He⁺ in a narrow cone with a Robin wall: local-energy bounds

In atomic units, H = −½∇² − 2/r acts in the 3D continuum region r < 3, cos θ > √(3/5), with ∂ψ/∂r = −ψ at r = 3 and ψ = 0 on the cone. Bound E, the lowest level with the angular factor 5cos³θ − 3cos θ, from both sides. Levels are counted within that sector.

Bounds are rounded outwards (lower ones down, upper ones up). Gaps come from the printed numbers.

The angular factor is an eigenfunction of the angular Laplacian with eigenvalue −12. Put r = 3x and write the radial function as r³ f(x). On 0 < x < 1,
  Hf = [−x f″ − 8f′ − 12f]/(18x).
The boundary condition is f′(1) = −6f(1). If f > 0 inside, E lies between the extremes of the local energy e = Hf/f (Barta). For e to stay finite, f needs f′(0) = −(3/2)f(0) (the cusp).

Degree 2 allows:
  f = 16 − 24x + 9x²,
  f′ = −24 + 18x,
  f″ = 18,
  18x·Hf = 126x − 108x²,
  e = (7 − 6x)/(16 − 24x + 9x²).
Expand both polynomials in x^j(1 − x)^(2 − j):
j | numerator | denominator | ratio
0 | 7 | 16 | 0.438
1 | 8 | 8 | 1.000
2 | 1 | 1 | 1.000
The denominators are positive, so f has no other zero and e is a weighted mean of the ratios. Rows 0 and 1, rounded outwards, prove 0.437 ≤ E ≤ 1.000.

Degree 7 does better:
  f = 504 − 756x + 72x² + 359x³ − 117x⁴ − 85x⁵ + 58x⁶ − 10x⁷,
  f′ = −756 + 144x + 1077x² − 468x³ − 425x⁴ + 348x⁵ − 70x⁶,
  f″ = 144 + 2154x − 1404x² − 1700x³ + 1740x⁴ − 420x⁵,
  18x·Hf = 7776x − 11634x² + 840x³ + 6504x⁴ − 3504x⁵ + 284x⁶ + 120x⁷,
  e = (3888 − 5817x + 420x² + 3252x³ − 1752x⁴ + 142x⁵ + 60x⁶)/(4536 − 6804x + 648x² + 3231x³ − 1053x⁴ − 765x⁵ + 522x⁶ − 90x⁷).
Expand both polynomials in x^j(1 − x)^(7 − j):
j | numerator | denominator | ratio
0 | 3888 | 4536 | 0.85714
1 | 21399 | 24948 | 0.85774
2 | 47166 | 55080 | 0.85632
3 | 54177 | 63171 | 0.85762
4 | 35196 | 41031 | 0.85779
5 | 12991 | 15138 | 0.85817
6 | 2510 | 2925 | 0.85812
7 | 193 | 225 | 0.85778
Rows 2 and 5, rounded outwards, prove 0.85631 ≤ E ≤ 0.85818. Subdivision sharpens that to 0.85714 ≤ E ≤ 0.85802, with e least at x = 0.

The next level in the sector is Δ ≈ 2.47 higher. Polynomials fitted to flatten e about a numerical solution's energy, checked exactly, give:
degree | lower | upper | gap/Δ | seconds
4 | 0.835 | 0.883 | 0.019 | 0.008
6 | 0.8571 | 0.8586 | 6.1e-4 | 0.01
8 | 0.857838 | 0.857856 | 7.3e-6 | 0.01
10 | 0.85784668 | 0.85784681 | 5.3e-8 | 0.02

At E ≈ 0.8578 the eigenfunction's series begins 1 − 1.5x + 0.142x² + 0.715x³ − 0.245x⁴ − 0.135x⁵, and f/504 begins 1 − 1.5x + 0.143x² + 0.712x³ − 0.232x⁴ − 0.169x⁵. The printed f of degree 7 has ⟨r⟩ ≈ 2.369, against 2.369 for the eigenfunction (both uncertified). Its bounds are 3.6e-4 Δ apart, while its mean energy is only 5.1e-9 Δ above E (from unrounded values).

Local-energy bounds on the same level with ∂ψ/∂r = −σψ at r = 3:
σ | lower | upper
0 | 0.3254 | 0.3255
0.3 | 0.5276 | 0.5277
3 | 1.2669 | 1.2670
∞ (ψ = 0) | 1.6860 | 1.6861